Do 3pσ and 3dσ cross in AlH¹³⁺?

An electron in ℝ³ has H = −½Δ − 13/r_A − 1/r_B in atomic units, with A and B fixed R apart. In ξ = (r_A+r_B)/R and η = (r_B−r_A)/R, the level 3pσ has axial angular momentum m = 0, one node in ξ and one node in η, and 3dσ has m = 0, no node in ξ and 2 nodes in η (the names are those of the united atom). Are their energies E(R) ever equal?

Bounds are rounded outwards (lower ones down, upper ones up). The column "apart by at least" and the percentage come from the printed bounds.

3pσ starts from charge 14's 3p as −98/9 − 12.58R². 2sσ and 3pσ never cross, so at large R they end at −169/8 (n = 2 on A) and −169/18 (n = 3 on A), 3pσ with parabolic numbers n₁ = 1, n₂ = 1. There it is about −169/18 − 1/R.
3dσ starts from charge 14's 3d as −98/9 − 1.798R². 1sσ, 2pσ and 3dσ never cross, so at large R they end at −169/2 (n = 1 on A), −169/8 (n = 2 on A) and −169/18 (n = 3 on A), 3dσ with parabolic numbers n₁ = 0, n₂ = 2. There it is about −169/18 − 1/R − 9/(13R²).
These series put 3pσ lower at small R and 3dσ lower at large R.

With E = −2p²/R², 2r_Ar_B(H−E) is the sum of X = −∂(ξ²−1)∂ + p²(ξ²−1) − 14Rξ on ξ > 1 and Y = −∂(1−η²)∂ + p²(1−η²) − 12Rη on |η| < 1. 3pσ pairs X's second eigenvalue α with Y's second β, and 3dσ the lowest with the third. As α + β grows with p and vanishes at the level, a level is above a trial energy exactly when its α + β > 0 there. On Laguerre and Legendre series, X and Y are diagonal plus a sum of squares. Dropping the squares beyond a cut gives exact floors under α and β, and zeroing the coefficients beyond it gives ceilings.
At R = 0.2 and p = 0.47, 3pσ has α ≤ −2.50 and β ≤ 2.49, so α + β ≤ −0.01; 3dσ has α ≥ −6.20 and β ≥ 6.24, so α + β ≥ 0.04. So 3pσ < −2(0.47/0.2)² < 3dσ.
At R = 0.35 and p = 0.825, 3pσ has α ≥ −2.98 and β ≥ 3.05, so α + β ≥ 0.07; 3dσ has α ≤ −6.78 and β ≤ 6.76, so α + β ≤ −0.02. So 3dσ < −2(0.825/0.35)² < 3pσ.
Hence they cross between 0.2 and 0.35. At 0.35, cuts at N Laguerre and L Legendre terms give:
N | L | 3dσ | 3pσ | apart by at least | time
3 | 4 | [−11.99, −11.08] | [−11.15, −10.95] | overlap | 10 ms
3 | 6 | [−11.168, −11.166] | [−10.963, −10.962] | 0.203 | 10 ms

Bisecting [0.2, 0.35], with cuts that enclose each level to 1/30 of their difference before rounding:
R | 3pσ | 3dσ | lower | N, L (each the larger of the two levels')
0.3 | [−11.030, −11.029] | [−11.087, −11.086] | 3dσ | 3, 6
0.25 | [−11.079, −11.076] | [−11.021, −11.020] | 3pσ | 3, 6
0.28 | [−11.0518, −11.0516] | [−11.0583, −11.0582] | 3dσ | 3, 7
0.26 | [−11.070, −11.069] | [−11.033, −11.032] | 3pσ | 3, 6
0.27 | [−11.062, −11.061] | [−11.046, −11.045] | 3pσ | 3, 6
0.275 | [−11.0568, −11.0565] | [−11.0516, −11.0515] | 3pσ | 3, 7
0.278 | [−11.0538, −11.0537] | [−11.0556, −11.0555] | 3dσ | 4, 7
0.276 | [−11.0558, −11.0556] | [−11.0529, −11.0528] | 3pσ | 4, 7
0.277 | [−11.05473, −11.05471] | [−11.05421, −11.05419] | 3pσ | 4, 7
0.2775 | [−11.05424, −11.05422] | [−11.05487, −11.05486] | 3dσ | 4, 7
A crossing lies in [0.277, 0.2775], a range of 0.18%. The product RE falls as R grows, by the virial theorem, so the energy there is between 0.2775×(−11.055)/0.277 ≥ −11.075 and 0.277×(−11.054)/0.2775 ≤ −11.034, using long cuts for 3pσ's floor at 0.2775 and its ceiling at 0.277.

There, uncertified, 3pσ has kinetic energy 10.78, ⟨ξ⟩ = 2.73 and ⟨η⟩ = −0.16 in its eigenfunctions of X and Y, and 3dσ has 11.42, 3.72 and −0.17, so the slopes differ by 0.64/0.277 ≈ 2.3. Both have m = 0, yet the non-crossing rule fails, because α is a further conserved quantity: about −2.78 for 3pσ and −6.47 for 3dσ.

Since RE falls, on a stretch [x, y] the difference 3pσ − 3dσ is at least (y × 3pσ's floor at y − x × 3dσ's ceiling at x)/y:
on [0.73, 0.8], (0.73×11.6 − 0.8×10.4)/0.8 ≥ 0.185;
on [0.67, 0.73], (0.67×11.6 − 0.73×10.5)/0.73 ≥ 0.146;
on [0.62, 0.67], (0.62×11.6 − 0.67×10.6)/0.67 ≥ 0.134;
on [0.579, 0.62], (0.579×11.5 − 0.62×10.6)/0.62 ≥ 0.139;
on [0.544, 0.579], (0.544×11.51 − 0.579×10.63)/0.579 ≥ 0.184;
on [0.515, 0.544], (0.515×11.46 − 0.544×10.68)/0.544 ≥ 0.169;
on [0.49, 0.515], (0.49×11.42 − 0.515×10.72)/0.515 ≥ 0.145;
on [0.35, 0.3541], (0.35×11.16 − 0.3541×10.96)/0.3541 ≥ 0.0707.
With 12 more such stretches, not shown, that excludes a crossing from 0.35 to 0.8.